A quantum dot of 22 unit cubes in three layers

Layer 1:
· · · · ·
· · A B ·
C D E F ·
· · · · ·

Layer 2:
· · · G ·
· H I J ·
K L M N ·
· · · O ·

Layer 3:
· · · P ·
· · · Q ·
R S T U V
· · · · ·

Layers are stacked along z, with x to the right and y up the page. Bound the lowest eigenvalue λ of the continuum −∇² in the union of A to V, with ψ = 0 on its surface. Which shared faces matter most to the lower bound?

Bounds are rounded outwards (lower ones down, upper ones up). Gaps and losses come from the printed bounds.

Enlarging the dot lowers λ, so the enclosing 5×4×3 box gives λ ≥ π²(1/25 + 1/16 + 1/9) ≥ 2.108. The ball of the same volume 22, with a radius just under 1.7383, lies lower too (Faber–Krahn), so λ ≥ π²/1.7383² ≥ 3.266. Along a wall-to-wall chord of length ℓ, the kinetic energy is at least π²/ℓ² per unit probability. Summed over the axis-parallel chords through a point, 1/ℓ² is 1/16 + 1/16 + 1/9 = 17/72 in N; 1/25 + 1/9 + 1/9 = 59/225 in U; 1/16 + 1/9 + 1/9 = 41/144 in J; 1/16 + 1/9 + 1/4 = 61/144 in E, F, L and M; 1/9 + 1/4 + 1/4 = 11/18 in B and I; 1/4 + 1/4 + 1/4 = 3/4 in A; and no less in C, D, G, H, K, O, P, Q, R, S, T and V. So λ ≥ 17π²/72 ≥ 2.330.

A plane section, which costs at least its own lowest level (certified separately), can replace two of the chords. Each cube then pays for its section and for the chord normal to it.

normal | sections and their lower bounds | a cheapest cube | λ ≥
x | BFGJNOPQU 2.57; AEIMT 4.69; DHLS 8.10; CKR 10.96; V 19.73 | U: 2.57 + π²/25 | 2.96
y | CDEFKLMNRSTUV 1.70; ABHIJQ 4.47; GP 12.33; O 19.73 | N: 1.70 + π²/16 | 2.31
z | GHIJKLMNO 3.34; ABCDEF 4.69; PQRSTUV 7.93 | J: 3.34 + π²/9 | 4.43

The inscribed 2×2×2 box ABEFIJMN gives λ ≤ 3π²/4 ≤ 7.403. A better trial state mixes the normalized ground states of four boxes, each extended by zero: u₁ on ABEFIJMN (2×2×2, level 7.403), u₂ on CDEFKLMNRSTU (4×1×3, level 11.59), u₃ on GJNPQU (1×3×2, level 13.44) and u₄ on HIJLMN (3×2×1, level 13.44). Where they overlap, (∫uᵢuⱼ, ∫∇uᵢ·∇uⱼ) is (0.291, 1.23) for u₁u₂; (0.154, 0.170) for u₁u₃; (0.486, 2.94) for u₁u₄; (0.0696, 0.196) for u₂u₃; (0.383, 1.61) for u₂u₄; (0.174, 0.812) for u₃u₄. These are rounded to the safe side, and ψ = 10u₁ + 2u₂ + 2u₃ + u₄ has ∫ψ² ≥ 139.3048 and ∫|∇ψ|² ≤ 979.916, so λ ≤ 7.035.

Hersch's method gives each shared face its own number p, and adds p∫ψ² over that face to the energy on one side and −p∫ψ² on the other, which changes nothing in total. Each cube then separates into intervals with these Robin coefficients at their ends (∞ at walls), and λ is at least the lowest cube's level. The table gives each interval's two coefficients and its ground state, with rounded constants and coordinates measured within the cube, and adds up the exact levels, each rounded down.

cube | x ends: ground state | y | z | level ≥
A | (∞, 0.3): sin(1.74x) | (−0.2, ∞): sin(1.43(1−y)) | (∞, −0.7): sin(0.921z) | 3.03 + 2.05 + 0.84 = 5.92
B | (−0.3, ∞): sin(1.35(1−x)) | (0, ∞): cos(πy/2) | (∞, −0.4): sin(1.26z) | 1.82 + 2.46 + 1.59 = 5.87
C | (∞, −1.9): sinh(1.80x) | (∞, ∞): sin(πy) | (∞, −1.2): sinh(0.790z) | −3.24 + 9.86 − 0.63 = 5.99
D | (1.9, −1.9): exp(1.9x) | (∞, ∞): sin(πy) | (∞, −1.1): sinh(0.553z) | −3.61 + 9.86 − 0.31 = 5.94
E | (1.9, 0.2): sin(1.18x + 0.56) | (∞, 0.2): sin(1.69y) | (∞, −0.4): sin(1.26z) | 1.39 + 2.85 + 1.59 = 5.83
F | (−0.2, ∞): sin(1.43(1−x)) | (∞, 0): sin(πy/2) | (∞, −0.5): sin(1.17z) | 2.05 + 2.46 + 1.35 = 5.86
G | (∞, ∞): sin(πx) | (−3, ∞): sinh(2.98(1−y)) | (∞, 1.8): sin(2.25z) | 9.86 − 8.91 + 5.04 = 5.99
H | (∞, −1.8): sinh(1.68x) | (−1.4, ∞): sinh(1.14(1−y)) | (∞, ∞): sin(πz) | −2.82 − 1.31 + 9.86 = 5.73
I | (1.8, −0.2): sin(0.890x + 0.46) | (−0.5, ∞): sin(1.17(1−y)) | (0.7, ∞): sin(1.92(1−z)) | 0.79 + 1.35 + 3.68 = 5.82
J | (0.2, ∞): sin(1.69(1−x)) | (−0.1, 3): sin(1.12(1−y) + 0.36) | (0.4, 1.9): cos(1.28z − 0.30) | 2.85 + 1.26 + 1.63 = 5.74
K | (∞, −2.5): sinh(2.46x) | (∞, ∞): sin(πy) | (1.2, 1.2): cos(1.41z − 0.71) | −6.08 + 9.86 + 1.98 = 5.76
L | (2.5, −1.2): sinh(1.10x + 0.47) | (∞, 1.4): sin(2.15y) | (1.1, 2): cos(1.54z − 0.62) | −1.22 + 4.61 + 2.36 = 5.75
M | (1.2, −0.1): cos(0.841x − 0.96) | (∞, 0.5): sin(1.84y) | (0.4, 2): sin(1.30(1−z) + 0.57) | 0.70 + 3.37 + 1.67 = 5.74
N | (0.1, ∞): sin(1.63(1−x)) | (3.7, 0.1): sin(1.31y + 0.34) | (0.5, 1.2): cos(1.19z − 0.40) | 2.66 + 1.70 + 1.41 = 5.77
O | (∞, ∞): sin(πx) | (∞, −3.7): sinh(3.70y) | (∞, ∞): sin(πz) | 9.86 − 13.66 + 9.86 = 6.06
P | (∞, ∞): sin(πx) | (−1.3, ∞): sinh(0.978(1−y)) | (−1.8, ∞): sinh(1.68(1−z)) | 9.86 − 0.96 − 2.82 = 6.08
Q | (∞, ∞): sin(πx) | (−1, 1.3): sinh(0.956(1−y) + 0.94) | (−1.9, ∞): sinh(1.80(1−z)) | 9.86 − 0.92 − 3.24 = 5.70
R | (∞, −1.9): sinh(1.80x) | (∞, ∞): sin(πy) | (−1.2, ∞): sinh(0.790(1−z)) | −3.24 + 9.86 − 0.63 = 5.99
S | (1.9, −0.8): sinh(0.556x + 0.30) | (∞, ∞): sin(πy) | (−2, ∞): sinh(1.92(1−z)) | −0.31 + 9.86 − 3.67 = 5.88
T | (0.8, −0.6): sinh(0.513x + 0.76) | (∞, ∞): sin(πy) | (−2, ∞): sinh(1.92(1−z)) | −0.27 + 9.86 − 3.67 = 5.92
U | (0.6, 3.7): sin(1.55(1−x) + 0.40) | (∞, 1): sin(2.03y) | (−1.2, ∞): sinh(0.790(1−z)) | 2.38 + 4.11 − 0.63 = 5.86
V | (−3.7, ∞): sinh(3.70(1−x)) | (∞, ∞): sin(πy) | (∞, ∞): sin(πz) | −13.66 + 9.86 + 9.86 = 6.06

Hence λ ≥ 5.70, set by Q, which beats the planes' 4.43. Subdividing tightens this. Each row below uses the optimal p on its grid for the lower bound, and Rayleigh–Ritz with piecewise triquadratic functions for the upper one. Graded parts grow as 1:3:5 from both ends.

parts per side | numbers p | functions | lower | upper | gap/upper | time
1 | 34 | 71 | 5.82 | 6.47 | 10% | 20 ms
2 equal | 400 | 943 | 5.97 | 6.35 | 6.0% | 0.1 s
4 equal | 3712 | 9311 | 6.12 | 6.31 | 3.0% | 1.8 s
4 graded | 3712 | 9311 | 6.17 | 6.30 | 2.1% | 2.2 s
6 graded | 13104 | 33551 | 6.223 | 6.285 | 0.99% | 19 s

The undivided cubes give 5.821 with optimal p. Here one face at a time is held at p = 0, a plain Neumann cut, and the others are re-optimized.

face | size of its best p | λ ≥ | loss
N–O | 3.73 | 5.534 | 0.287
M–T | 2.04 | 5.544 | 0.277
G–J | 3.04 | 5.622 | 0.199
J–Q | 1.83 | 5.665 | 0.156
L–M | 1.19 | 5.685 | 0.136
N–U | 1.24 | 5.699 | 0.122
H–I | 1.76 | 5.706 | 0.115
D–E | 1.93 | 5.712 | 0.109
A–I | 0.72 | 5.722 | 0.099
I–M | 0.47 | 5.738 | 0.083
H–L | 1.42 | 5.741 | 0.080
L–S | 2.01 | 5.762 | 0.059
U–V | 3.73 | 5.763 | 0.058
E–M | 0.45 | 5.773 | 0.048

No other face costs more than the last row.